Is CuH₂⁻ linear or bent?

Let ρ be the departure of the H–Cu–H angle of CuH₂⁻ from 180°, in radians, and model the bend as motion in a whole plane with radius ρ. In cm⁻¹,

H = −13.9∇² + V, V = 6170ρ² + 3ρ⁴.

V was fitted to CCSD(T)/def2-TZVPPD energies along a relaxed scan to ρ = 0.8 (rms error 9 cm⁻¹), and K = 13.9 comes from the mass-weighted length of that path's inner part; the rounded numbers define H. Its levels E(n, ℓ) have n radial nodes and angular momentum ℓ. Bound γ = 1 − 4[E(0,1) − E(0,0)]/[E(1,0) − E(0,0)], which is −1 for a harmonic linear molecule and +1 for a rigidly bent one. All claims are about this model, not about experiment.

Bounds, including derived ones, are rounded outwards (lower ones down, upper ones up). Slacks come from the printed numbers.

V is lowest at 180°, with harmonic quantum 2√(13.9·6170) = 585.7. Put t = ρ². The uncertainty relation in sector ℓ is ⟨−∇²⟩⟨t⟩ ≥ (ℓ + 1)², so a line under V(t) gives a bound. V exceeds its tangent at t = b by 3(t − b)². For ℓ = 0, b = 0.05 gives −0.00750 + 2√(13.9·6170.3), so E(0,0) ≥ 585.7131. For ℓ = 1, b = 0.09 gives −0.0243 + 4√(13.9·6170.54), so E(0,1) ≥ 1171.439. For ℓ = 2, b = 0.1 gives −0.0300 + 6√(13.9·6170.6), so E(0,2) ≥ 1757.174.

From above, the radial function ρ^p exp(−kt) has ⟨tʲ⟩ = (p + 1)…(p + j)/(2k)ʲ and kinetic energy 2Kk(1 + ℓ²/p), or 2Kk at ℓ = 0. For ℓ = 0, p = 0 and k = 10.5 give kinetic energy 291.90000 and ⟨V⟩ = 293.80952 + 0.01361, so E(0,0) ≤ 585.7232. For ℓ = 1, p = 1 and k = 10.5 give kinetic energy 583.80000 and ⟨V⟩ = 587.61905 + 0.04082, so E(0,1) ≤ 1171.4599. For ℓ = 2, p = 2 and k = 10.5 give kinetic energy 875.7000 and ⟨V⟩ = 881.4286 + 0.0816, so E(0,2) ≤ 1757.2103.

Barta's bound, the least local energy Hψ/ψ of a nodeless radial function, can follow the shape of V. The function exp(−10.538496t)(1 + 0.662t)^0.006 has local energy

(585.72 + 775.509t + 256.339t² + 1.81131t³ + 1.31473t⁴)/(1 + 0.662t)²,

which dips to 585.71953 at t = 0 and 585.71954 at t = 0.088. The table gives its minimum, checked by Sturm's theorem, and each bound's slack, which is its distance to the opposite bound in the last row of the final table, relative to the zero-point energy 585.7.

ℓ | Barta's function | bound | slack | slack of the tangent | slack from above
0 | exp(−10.538496t)(1 + 0.662t)^0.006 | 585.7195 | 7.3×10⁻⁵% | 0.0012% | 0.00056%
1 | ρ exp(−10.540846t)(1 + 0.443t)^0.014 | 1171.4524 | 0.00017% | 0.0025% | 0.0011%
2 | ρ² exp(−10.541821t)(1 + 0.392t)^0.018 | 1757.1987 | 0.00029% | 0.0045% | 0.0017%

E(1,0) has a node, so Barta's bound does not reach it. Write V = −0.1452 + 6171.32ρ² + 3(ρ² − 0.22)², and replace the square of R = ρ² − 0.22 by RPR ≤ R², where P projects on N states of the oscillator in front, as Bazley and Fox do. That lowers every level and leaves a finite matrix. With Ritz values from above, in N + 1 states:

N | E(0,0) | E(0,1) | E(0,2) | E(1,0) | γ | time
1 | [585.7131, 585.7200] | [1171.439, 1171.454] | [1757.180, 1757.201] | [1757.168, 1757.214] | [−1.00006, −0.99989] | 9 ms
2 | [585.71992, 585.71993] | [1171.4533, 1171.4534] | [1757.2003, 1757.2004] | [1757.186, 1757.214] | [−1.00001, −0.99995] | 10 ms
3 | [585.71992, 585.71993] | [1171.4533, 1171.4534] | [1757.2003, 1757.2004] | [1757.2138, 1757.2139] | [−0.999955, −0.999953] | 10 ms

So in this model CuH₂⁻ is close to the linear limit. E(1,0) − E(0,2), which is zero for an oscillator, lies in [0.01340, 0.01360]; first order in 3ρ⁴ gives 2·3·13.9/6170 = 0.0135.

Gaps and ratios use the printed bounds unless stated. Intermediate decimals and uncertified values are each rounded from full precision. The verdict uses the row N = 3.